Josephson array with an opposing second harmonic on the anisotropic triangular lattice: moment bootstrap

On the infinite anisotropic triangular lattice (parallel chains, joined by zigzag bonds), each site has a phase θ and an integer charge n = −i∂/∂θ. A site has 2 chain bonds and 4 zigzag bonds. With θ_ij = θ_i − θ_j,
H = ½ Σ n_i² − Σ_chain cos θ_ij + ½ Σ_chain cos 2θ_ij − ¼ Σ_zigzag cos θ_ij + (1/8) Σ_zigzag cos 2θ_ij.
Bound the ground-state energy per site, e.

Bounds and proved ranges are rounded outwards (lower ends down, upper ends up). Gaps come from the rounded bounds.

A first lower bound is an uncertainty relation. Let C + iS = Σ_chain exp i(θ − θ_j) + ¼ Σ_zigzag exp i(θ − θ_j) around a site, so that C² + S² ≤ 9. For A = n − i(1/3)S, A†A ≥ 0 reads n² ≥ (1/3)C − (1/9)S². Bounding each cos 2θ_ij by ±1, a site's energy is at least ½n² − ½C − 3/4 ≥ (1/18)C² − (1/3)C − 5/4, so e ≥ −7/4.

Trial states give the upper bounds −0.559 from a mean-field product with |⟨exp iθ⟩| = 0.78; −0.573 from a product of clusters of 4 sites.

The bootstrap works with the moments of a large periodic lattice's ground state, which stays a ground state when averaged over the space group, complex conjugation, the global phase and (θ, n) → (−θ, −n). Let 1 be a neighbour of site 0 across a chain bond and 2 be a neighbour across a zigzag bond, with a prime for another such neighbour, and average over the choices. Products are Weyl-ordered. Then
e = ½⟨n²⟩ − ⟨cos(θ₀ − θ₁)⟩ − ½⟨cos(θ₀ − θ₂)⟩ + ½⟨cos(2θ₀ − 2θ₁)⟩ + ¼⟨cos(2θ₀ − 2θ₂)⟩.
Minimizing this under constraints that the ground state obeys gives a lower bound. For any operators O, the matrix ⟨O†O′⟩ is positive (positivity), and ⟨[H, O]⟩ = 0 (stationarity). As no O can lower the energy, the matrix G(O, O′) = ½⟨O†[H, O′] + O′†[H, O]⟩ is positive too (stability). For example,
⟨[H, n₀ exp i(θ₀ − θ₁)]⟩ = −1/2 + ½⟨cos(θ₀ − θ₁)⟩ − ½⟨cos(θ₁ − θ₁′)⟩ − ½⟨cos(θ₁ − θ₂)⟩ − ⟨n₀n₁ cos(θ₀ − θ₁)⟩ + ⟨n₀² cos(θ₀ − θ₁)⟩ + ½⟨cos(2θ₀ − 2θ₁)⟩ − ½⟨cos(3θ₀ − 3θ₁)⟩ + ½⟨cos(θ₀ + θ₁ − 2θ₁′)⟩ + ½⟨cos(θ₀ + θ₁ − 2θ₂)⟩ + ½⟨cos(2θ₀ − θ₁ − θ₁′)⟩ + ½⟨cos(2θ₀ − θ₁ − θ₂)⟩ − ½⟨cos(3θ₀ − θ₁ − 2θ₁′)⟩ − ½⟨cos(3θ₀ − θ₁ − 2θ₂)⟩ = 0
⟨[H, n₀ exp i(θ₀ − θ₂)]⟩ = −1/8 + (1/8)⟨cos(θ₀ − θ₂)⟩ − ⟨cos(θ₁ − θ₂)⟩ − (3/8)⟨cos(θ₂ − θ₂′)⟩ − ⟨n₀n₂ cos(θ₀ − θ₂)⟩ + ⟨n₀² cos(θ₀ − θ₂)⟩ + (1/8)⟨cos(2θ₀ − 2θ₂)⟩ − (1/8)⟨cos(3θ₀ − 3θ₂)⟩ + ⟨cos(θ₀ − 2θ₁ + θ₂)⟩ + (3/8)⟨cos(θ₀ + θ₂ − 2θ₂′)⟩ + ⟨cos(2θ₀ − θ₁ − θ₂)⟩ + (3/8)⟨cos(2θ₀ − θ₂ − θ₂′)⟩ − ⟨cos(3θ₀ − 2θ₁ − θ₂)⟩ − (3/8)⟨cos(3θ₀ − θ₂ − 2θ₂′)⟩ = 0
G(n, n) = ⟨cos(θ₀ − θ₁)⟩ + ½⟨cos(θ₀ − θ₂)⟩ − 2⟨cos(2θ₀ − 2θ₁)⟩ − ⟨cos(2θ₀ − 2θ₂)⟩
G(exp(iθ), exp(iθ)) = 1/2
G(n exp(iθ), n exp(iθ)) = 1/8 + (3/2)⟨n²⟩ + ⟨cos(θ₀ − θ₁)⟩ + ½⟨cos(θ₀ − θ₂)⟩ − 2⟨cos(2θ₀ − 2θ₁)⟩ − ⟨cos(2θ₀ − 2θ₂)⟩
G(exp(iθ), n exp(iθ)) = 1/4 + ⟨n²⟩

The first rung is positivity for the operators 1, n₀, and n_j and exp ±iθ_0j for the 6 neighbours j of site 0. Later rungs add stationarity and stability, which grow with the moments in use, and these groups of operators (not counting any that the first rung has):
phases (38 operators): exp iθ, exp 2iθ within two steps
two-step (54 operators): exp iθ_ik for two-step paths ijk that contain site 0
doubles (12 operators): exp 2iθ_ij on bonds at site 0
kicks (38 operators): exp iθ_i times 1, n_i, n_j or exp iθ_ij on the same bonds
currents (24 operators): n_i exp ±iθ_ij there
Each dual certificate is checked in interval arithmetic. Its residual is controlled by a priori bounds from ⟨n²⟩ ≤ 4.6, which holds because e is at most the energy of n = 0.

Each row keeps the earlier constraints. Where there was a choice, the first column shows the gap that each candidate would leave, and the best was taken. Gaps to −0.573 are relative to the best trial state's gain over the state n = 0, which is 0.573.
gap if added | added | moments | largest matrix | e ≥ | gap | seconds (other candidates excluded)
– | first rung | 21 | 20 | −1.065 | 86% | 0.02
phases 82%, two-step 83%, doubles 17%, kicks 14%, currents 18%, stationarity 86%, stability 86% | kicks | 72 | 38 | −0.656 | 14% | 0.04
phases 13%, two-step 14%, doubles 14%, currents 14%, stationarity 13%, stability 14% | phases | 118 | 50 | −0.647 | 13% | 0.07
two-step 13%, doubles 13%, currents 13%, stationarity 12%, stability 13% | stationarity | 118 | 50 | −0.642 | 12% | 0.07
two-step 12%, doubles 12%, currents 12%, stability 12% | two-step | 230 | 74 | −0.642 | 12% | 0.2
doubles 12%, currents 11%, stability 12% | currents | 254 | 98 | −0.637 | 11% | 0.3
doubles 9.6%, stability 10% | doubles | 311 | 110 | −0.628 | 9.6% | 0.4
– | stability | 1667 | 110 | −0.619 | 8.0% | 9
The last rung has 94 stationarity equations. Its gap is 11% without currents, 10% without doubles, 9.6% without stability, 8.6% without two-step, 8.2% without stationarity and still 8.0% without kicks or without phases.

Some optimal moments of the first and last rungs follow. They are uncertified, and quantities at an optimum use their unrounded values. Extremizing a moment on the last rung, with the energy held below the best trial state's, proves a range for it. A dash marks a first-rung moment that isn't in e, or a range that wasn't calculated.
moment | first rung | last rung | proved range
⟨n²⟩ | 0.10 | 0.44 | 0.36 to 0.60
⟨cos(θ₀ − θ₁)⟩ | 0.42 | 0.63 | 0.53 to 0.67
⟨cos(θ₀ − θ₂)⟩ | 0.38 | 0.59 | 0.40 to 0.64
⟨n₀n₁⟩ | – | −0.110 | –
⟨cos(2θ₀ − 2θ₁)⟩ | −0.640 | 0.120 | –
At the last optimum, G(exp(iθ), n exp(iθ))² ≤ G(exp(iθ), exp(iθ)) G(n exp(iθ), n exp(iθ)) reads 0.690² ≤ 0.500 × 1.37. In all, −0.619 ≤ e ≤ −0.573. Fitted to the last rung's moments, the operator A ≈ n₀ − 0.46i Σ_chain sin θ_0j − 0.2i Σ_zigzag sin θ_0j + 0.23i Σ_chain sin 2θ_0j + 0.081i Σ_zigzag sin 2θ_0j has ⟨A†A⟩ = 0.0015 before rounding, against 0.44 for its first term alone, so its square is a nearly tight constraint.

With kicks, phases, stationarity, two-step and currents added, at other Josephson couplings:
factor | e ≥ | trial state's e | ⟨n²⟩
1/4 | −0.067 | −0.030 | 0.02 to 0.33
1/2 | −0.237 | −0.182 | 0.17 to 0.49
2 | −1.501 | −1.420 | 0.46 to 0.89
4 | −3.32 | −3.18 | 0.55 to 1.34